Temple's inequality for a quadratic-plus-quartic potential in three dimensions

(a) A particle in three dimensions has H = −∇² + V with V = 4r⁴ − r²/2 (ħ²/2m = 1). E₀ is its lowest energy. Enclose E₀ from the mean and variance of H in simple states, with a proved bound on the next level.
(b) As in (a), with V = 4r⁴ − 2r².
(c) As in (a), with V = 4r⁴ − 9r².

Bounds are rounded outwards (lower ones down, upper ones up). Gaps and percentages come from the rounded numbers as printed.

(a) The ground state has no node, so work among radial states. Here ∇²ψ = ψ″ + 2ψ′/r, with weight r².

Let E₁ be the next level in this sector. The harmonic potential V₀ = 9r² has levels eₙ = 3(4n + 3). Since
  V − V₀ + 17/3 = 4r⁴ − 19r²/2 + 17/3 = 4(r² − 19/16)² + 5/192 ≥ 0
min–max gives E₁ ≥ 21 − 17/3 = 46/3.

If E₁ ≥ ρ, then (H − E₀)(H − ρ) ≥ 0, so a state of mean energy η < ρ and variance σ² gives Temple's bounds η − σ²/(ρ − η) ≤ E₀ ≤ η. Take ρ = 46/3.

For ψ = φ = e^(−3r²/2), (H − 9)ψ = (4r⁴ − 19r²/2)φ. Averaging over the normalized φ², ⟨rⁿ⁺²⟩/⟨rⁿ⟩ = (n + 3)/6, so ⟨r²⟩ = 1/2, ⟨r⁴⟩ = 5/12, ⟨r⁶⟩ = 35/72 and ⟨r⁸⟩ = 35/48. Then
  (ψ, (H − 9)ψ) = ⟨4r⁴ − 19r²/2⟩ = 5/3 − 19/4 = −37/12
  ‖(H − 9)ψ‖² = ⟨16r⁸ − 76r⁶ + 361r⁴/4⟩ = 35/3 − 665/18 + 1805/48 = 1775/144
so η = 9 − 37/12 = 71/12 and σ² = 1775/144 − (37/12)² = 203/72. Thus E₀ ≥ 71/12 − (203/72)/(46/3 − 71/12) = 2539/452 > 5.617.

So 5.617 ≤ E₀ ≤ 5.917, a gap of 5.2% of the zero-point energy (5.76). Numerically (uncertified) E₀ ≈ 5.7440. On the same scale the lower bound misses it by 2.2%, and the upper by 3.0%. With the numerical E₁ ≈ 17.99 for ρ, this state would give about 5.6831 (uncertified).

(b) The harmonic potential V₀ = 9r² has levels eₙ = 3(4n + 3). Since
  V − V₀ + 38/5 = 4r⁴ − 11r² + 38/5 = 4(r² − 11/8)² + 3/80 ≥ 0
min–max gives E₁ ≥ 21 − 38/5 = 67/5.

Take ρ = 67/5.

For ψ = φ = e^(−5r²/4), (H − 15/2)ψ = (4r⁴ − 33r²/4)φ. Averaging over the normalized φ², ⟨rⁿ⁺²⟩/⟨rⁿ⟩ = (n + 3)/5, so ⟨r²⟩ = 3/5, ⟨r⁴⟩ = 3/5, ⟨r⁶⟩ = 21/25 and ⟨r⁸⟩ = 189/125. Then
  (ψ, (H − 15/2)ψ) = ⟨4r⁴ − 33r²/4⟩ = 12/5 − 99/20 = −51/20
  ‖(H − 15/2)ψ‖² = ⟨16r⁸ − 66r⁶ + 1089r⁴/16⟩ = 3024/125 − 1386/25 + 3267/80 = 19179/2000
so η = 15/2 − 51/20 = 99/20 and σ² = 19179/2000 − (51/20)² = 3087/1000. Thus E₀ ≥ 99/20 − (3087/1000)/(67/5 − 99/20) = 77481/16900 > 4.58.

So 4.58 ≤ E₀ ≤ 4.95, a gap of 7.3% of the zero-point energy (5.08). Numerically (uncertified) E₀ ≈ 4.833. On the same scale the lower bound misses it by 5.0%, and the upper by 2.3%. With the numerical E₁ ≈ 16.47 for ρ, this state would give about 4.682 (uncertified).

(c) The harmonic potential V₀ = 4r² has levels eₙ = 2(4n + 3). Since
  V − V₀ + 53/5 = 4r⁴ − 13r² + 53/5 = 4(r² − 13/8)² + 3/80 ≥ 0
min–max gives E₁ ≥ 14 − 53/5 = 17/5.

Take ρ = 17/5.

For ψ = φ = e^(−r²), (H − 6)ψ = (4r⁴ − 13r²)φ. Averaging over the normalized φ², ⟨rⁿ⁺²⟩/⟨rⁿ⟩ = (n + 3)/4, so ⟨r²⟩ = 3/4, ⟨r⁴⟩ = 15/16, ⟨r⁶⟩ = 105/64 and ⟨r⁸⟩ = 945/256. Then
  (ψ, (H − 6)ψ) = ⟨4r⁴ − 13r²⟩ = 15/4 − 39/4 = −6
  ‖(H − 6)ψ‖² = ⟨16r⁸ − 104r⁶ + 169r⁴⟩ = 945/16 − 1365/8 + 2535/16 = 375/8
so η = 6 − 6 = 0 and σ² = 375/8 − 6² = 87/8. Thus E₀ ≥ −(87/8)/(17/5) = −435/136 > −3.20.

For ψ = (1 + 2r²)φ with φ = e^(−3r²/2), (H + 1)ψ = (8r⁶ − 32r⁴ + 26r² − 2)φ. Averaging over the normalized φ², ⟨rⁿ⁺²⟩/⟨rⁿ⟩ = (n + 3)/6, so ⟨r²⟩ = 1/2, ⟨r⁴⟩ = 5/12, ⟨r⁶⟩ = 35/72, ⟨r⁸⟩ = 35/48, ⟨r¹⁰⟩ = 385/288 and ⟨r¹²⟩ = 5005/1728. Then
  ‖ψ‖² = ⟨4r⁴ + 4r² + 1⟩ = 5/3 + 2 + 1 = 14/3
  (ψ, (H + 1)ψ) = ⟨16r⁸ − 56r⁶ + 20r⁴ + 22r² − 2⟩ = 35/3 − 245/9 + 25/3 + 11 − 2 = 16/9
  ‖(H + 1)ψ‖² = ⟨64r¹² − 512r¹⁰ + 1440r⁸ − 1696r⁶ + 804r⁴ − 104r² + 4⟩ = 5005/27 − 6160/9 + 1050 − 7420/9 + 335 − 52 + 4 = 364/27
so η = −1 + (16/9)/(14/3) = −13/21 and σ² = (364/27)/(14/3) − (8/21)² = 1210/441. Thus E₀ ≥ −13/21 − (1210/441)/(17/5 + 13/21) = −824/633 > −1.31.

So −1.31 ≤ E₀ ≤ −0.61, a gap of 16% of the zero-point energy (4.25). Numerically (uncertified) E₀ ≈ −0.810. On the same scale the lower bounds −3.20 and −1.31 miss it by 56% and 12%, and the upper bounds 0.00 and −0.61 by 19% and 4.7%. With the numerical E₁ ≈ 8.644 for ρ, the last state would give about −0.915 (uncertified).